An acceptor in a cubic valence band

The Luttinger parameters are γ₁ = 1, γ₂ = 0.2 and γ₃ = 0.4. With spin-3/2 matrices J, in effective atomic units, H = 0.75p² − 0.2Σ_a p_a²J_a² − 0.4Σ_(a<b) p_ap_b(J_aJ_b + J_bJ_a) − 1/r. Enclose E, the lowest level with F_z = L_z + J_z ≡ 3/2 mod 4 and even parity, in the 3D continuum.

Bounds, including intermediate ones, are rounded outwards (lower ones down, upper ones up). Gaps and percentages come from the printed numbers.

The bands' inverse masses are 0.6 and 1.4 along [001], and 0.2 and 1.8 along [111]. The kinetic energy is ½p·Gp for a 12×12 matrix G, whose symmetric choice has eigenvalues −0.3211 (×4), 1.121 (×4), 1.8 (×2) and 2.6 (×2). The momenta commute, so −0.07iε_abc J_c + 0.27iε_abc J_c³ can be added to G_ab for free, which makes them 0.1920 (×4), 0.2043 (×4), 1.39875 (×2) and 3.80875 (×2).

The kinetic energy is at least 0.0955p², and the sector's lowest Coulomb level has n = 1, so E ≥ −1/(2·0.191·1²) ≥ −2.6179. From above, the trial function e^(−λr) with nℓ, m, spin = 1s, 0, 3/2 has ⟨H⟩ = 0.5λ² − λ, and λ = 1 gives E ≤ −0.5.

To prove E ≥ ε, show that H − ε has no negative eigenvalue. For a share t of the kinetic energy, write H − ε = [t(p² + λ²)/2 − 1/r] + W. The bracket is diagonal in the Sturmians, which are Coulomb functions with the common exponent λ and ⟨1/r⟩ = 1. Its entries are tλn − 1, with n = radial nodes + ℓ + 1, so only the first few are negative. W is a sum of squares ‖Xψ‖². Projecting each Xψ on a few Sturmians can only lower it, and leaves a finite matrix (Bazley–Fox).

Take t = 0.19, λ = 3.6 and ε = −1.2313, so that W = ½p·(G − 0.19)p + 0.0001. Drop the last term, which is positive. Let c₁ to c₈ be ψ's coefficients on (nℓ, m, spin) = (1s, 0, 3/2), (2s, 0, 3/2), (3s, 0, 3/2), (3d, 2, −1/2), (3d, 1, 1/2), (3d, 0, 3/2), (3d, −1, −3/2), (3d, −2, −1/2). The bracket is nonnegative on all others, and on these it gives
  −0.316c₁² + 0.368c₂² + 1.052c₃² + 1.052c₄² + 1.052c₅² + 1.052c₆² + 1.052c₇² + 1.052c₈².
Projected on n ≤ 2, the term in p·(G − t)p adds
  1.094(c₁ − (√3/3)c₃ + (40√3/81)c₄ − 1.140c₅ + (40√6/243)c₆ − (40√3/243)c₈)²
  + 0.2958(c₄ − 0.07551c₅ + 1.307c₆ + 0.9017c₈)²
  + 0.2152(c₅ + 1.267c₆ − 1.449c₇ − 1.559c₈)²
  + 0.06948(c₆ − 0.7397c₇ − 0.7542c₈)²
  + 0.06272(c₇ + 1.514c₈)²
  + 0.06480(c₈)².
The sum has the diagonal 0.778, 0.368, 1.42, 2.15, 2.69, 2.15, 1.60, 2.15. Eliminating c₈ down to c₁ gives the pivots 2.15, 1.43, 2.02, 2.56, 1.50, 1.17, 0.368, 0.0026. With no negative pivots, E ≥ −1.2313.

Now every square is projected on n ≤ N + 1 and ℓ ≤ max ℓ + 1. The upper bound is Rayleigh–Ritz's on n ≤ N, with its own λ, and both are checked in interval arithmetic.
N | max ℓ | functions | λ | t | lower | upper | gap/binding | seconds, given λ
1 | 0 | 1 | 3.5 | 0.19 | −1.28 | −0.50 | 0.87 | 0.08
2 | 1 | 2 | 3.5 | 0.19 | −1.22 | −0.50 | 0.80 | 0.08
3 | 2 | 8 | 3.5 | 0.16 | −0.981 | −0.838 | 0.16 | 0.09
5 | 4 | 29 | 3.5 | 0.15 | −0.921 | −0.881 | 0.045 | 0.1
7 | 5 | 59 | 4 | 0.11 | −0.910 | −0.886 | 0.027 | 0.1
10 | 6 | 156 | 4 | 0.11 | −0.9008 | −0.8952 | 0.0062 | 0.2
14 | 7 | 268 | 5 | 0.071 | −0.8983 | −0.8959 | 0.0027 | 0.4
20 | 8 | 640 | 6 | 0.049 | −0.89708 | −0.89657 | 5.7e-4 | 2
λ and t are only roughly tuned in each row, so a row can do worse than an earlier bound. The binding energy obeys 0.89657 ≤ −E ≤ 0.89708, and relative gaps use its lower end. The earlier lower bounds fall short of the best upper one by 192% (G's least eigenvalue) and 37% (the worked projection).

Keeping only the lowest angular momenta, at N = 14 and the same λ, with t searched afresh:
max ℓ | its weight in ψ at N = 20 (uncertified) | lower | upper
0 | 0.7708 | −1.26 | −0.49
2 | 0.2168 | −0.938 | −0.862
4 | 0.0106 | −0.9026 | −0.8887

The best Ritz function's moments (uncertified), with the first trial's in brackets, are ⟨1/r⟩ ≈ 1.79 (1.00), ⟨r⟩ ≈ 0.908 (1.50), ⟨p²⟩ ≈ 5.03 (1.00), ⟨J_z⟩ ≈ 1.22 (1.50) and ⟨J_z²⟩ ≈ 1.84 (2.25).

Other levels, bounded the same way:
sector | level | lower | upper | level − E ≥ | ≤
F_z ≡ 1/2 mod 4, even | 1 | −0.8980 | −0.8960 | −0.0015 | 0.0011
F_z ≡ 3/2 mod 4, odd | 1 | −0.37276 | −0.37240 | 0.52381 | 0.52468
F_z ≡ 1/2 mod 4, odd | 1 | −0.37276 | −0.37240 | 0.52381 | 0.52468

Varying a factor on γ₂ and γ₃:
factor | binding at least | at most
0.3 | 0.51892 | 0.51912
0.6 | 0.58749 | 0.58776
0.9 | 0.76904 | 0.76976
1 | 0.89657 | 0.89708